Magnetization steps of spins 1/2 on a polyhedron of 8 triangles and 6 hexagons

All 18 sites have spin s = 1/2. H = Σ J Sᵢ·Sⱼ over 30 bonds:
J = 1 on the path 1–2–…–18, 1–17, 1–18, 2–9, 3–9, 4–16, 5–16, 6–8, 7–14, 8–10, 10–12, 11–18, 13–15, 15–17
Bound the lowest energy E(S) of each total spin. With M the total Sᶻ, which M are provably the ground state's in H − hM?

Bounds on E(S) are rounded outwards (lower ones down, upper ones up), and the largest ε is rounded up. Gaps, steps and percentages come from the printed numbers.

The polarized state has E(9) = 30×0.25 = 7.5. A magnon Σ uᵢS⁻ᵢ lowers this by ε if εuᵢ = Σⱼ J sⱼ(uᵢ − uⱼ). Here Σⱼ J sⱼ is 1.5 on {1…7,11,12,13,14,18} and 2 on {8,9,10,15,16,17}, which leads to ε(ε − 1/2)(ε − 3/2)²(ε − 2)(ε − 5/2)(ε³ − (11/2)ε² + (17/2)ε − 21/8)²(ε³ − (11/2)ε² + 9ε − 33/8)² = 0. The largest ε is the top root of ε³ − (11/2)ε² + 9ε − 33/8, just under 2.8499 (2-fold). Magnons are bosons whose hard cores and SᶻSᶻ repulsion (J > 0) only raise the energy, so E(9 − k) ≥ 7.5 − 2.8499k, and ε is the saturation field.

For S = 2, split H − M into solvable pieces, whose minima add up to a lower bound. S(A) sums the spins on the sites A, and a ⊗ b → c gives the sizes of two spins and of their sum. M′ is a piece's own M:
  S₁·S₂ − M′ is least at 1/2 ⊗ 1/2 → 0: −0.75 − 1×0 = −0.75; likewise S₃·S₄, S₅·S₆, S₇·S₁₄, S₁₁·S₁₈ and S₁₂·S₁₃
  0.5 S(1,17,18)² is least at spin 1/2: 0.5×0.75 = 0.375; likewise S(2,3,9)², S(4,5,16)², S(6,7,8)², S(10,11,12)² and S(13,14,15)²
  0.5 S(8,9,10)² − M′ is least at spin 1/2: 0.5×0.75 − 1×(1/2) = −0.125; likewise S(15,16,17)²
The pieces' fields total 1 on every site. Subtract the squares' s(s+1) terms, 9. The sum is −6×0.75 + 6×0.375 − 2×0.125 − 9 = −11.5, so at M = S, E(S) ≥ −11.5 + S.

A moment bound minimizes ⟨H⟩ requiring only ⟨O†O⟩ ≥ 0 for spin polynomials O of a given degree (at degree 3, scalars and vectors on connected sites), and that S² acts as S(S+1) in the moments used. From degree 2 it also uses two facts about a sector's lowest state: ⟨[H, Sᵢ·Sⱼ×Sₖ]⟩ = 0, and ⟨[O, [H, O]]⟩ ≥ 0 for O = Σ c Sᵢ·Sⱼ. At S = 2 the sizes are 18 (<0.1 s), 842 (4 s) and 2149 (11 s) moments. Certified bounds on E(S), with the pieces retuned for each S:
S | multiplets | magnons ≥ | pieces ≥ | degree 1 ≥ | degree 2 ≥ | degree 3 ≥ | trial ≤
8 | 17 | 4.650 | 4.500 | −3.001 | 4.477 | 4.645 | 4.651
7 | 135 | 1.800 | 1.500 | −5.334 | 1.584 | 1.811 | 1.858
6 | 663 | −1.050 | −1.000 | −7.376 | −1.015 | −0.723 | −0.580
5 | 2244 | −3.900 | −3.500 | −9.126 | −3.306 | −3.001 | −2.746
4 | 5508 | −6.750 | −6.000 | −10.584 | −5.212 | −4.981 | −4.622
3 | 9996 | −9.600 | −8.500 | −11.751 | −6.685 | −6.473 | −6.067
2 | 13,260 | −12.450 | −9.500 | −12.626 | −7.715 | −7.501 | −7.176
1 | 11,934 | −15.300 | −10.500 | −13.209 | −8.335 | −8.139 | −7.939
0 | 4862 | −18.150 | −10.500 | −13.501 | −8.550 | −8.335 | −8.222

Relative to the spectrum's width, about 7.5 + 8.222 = 15.722, the worst gaps to the trial energies are 63% for magnons (at S = 0), 16% for pieces (at S = 1), 49% for degree 1 (at S = 8), 3.9% for degree 2 (at S = 3) and 2.6% for degree 3 (at S = 3).

M = S is lowest wherever its trial energy − hS is below the lower bound − hS′ of every other spin S′. That proves these steps below saturation:
  M = 0 between h = 0 and −8.139 + 8.222 = 0.083
  M = 1 between h = −7.939 + 8.335 = 0.396 and −7.501 + 7.939 = 0.438
  M = 7 between h = 1.858 + 0.723 = 2.581 and 4.65 − 1.858 = 2.792
  M = 8 between h = 4.651 − 1.811 = 2.84 and 7.5 − 4.651 = 2.849
The widest of these, at 7/9 of the full M, spans 7.4% of the saturation field. The table leaves M = 2, 3, 4, 5 and 6 undecided.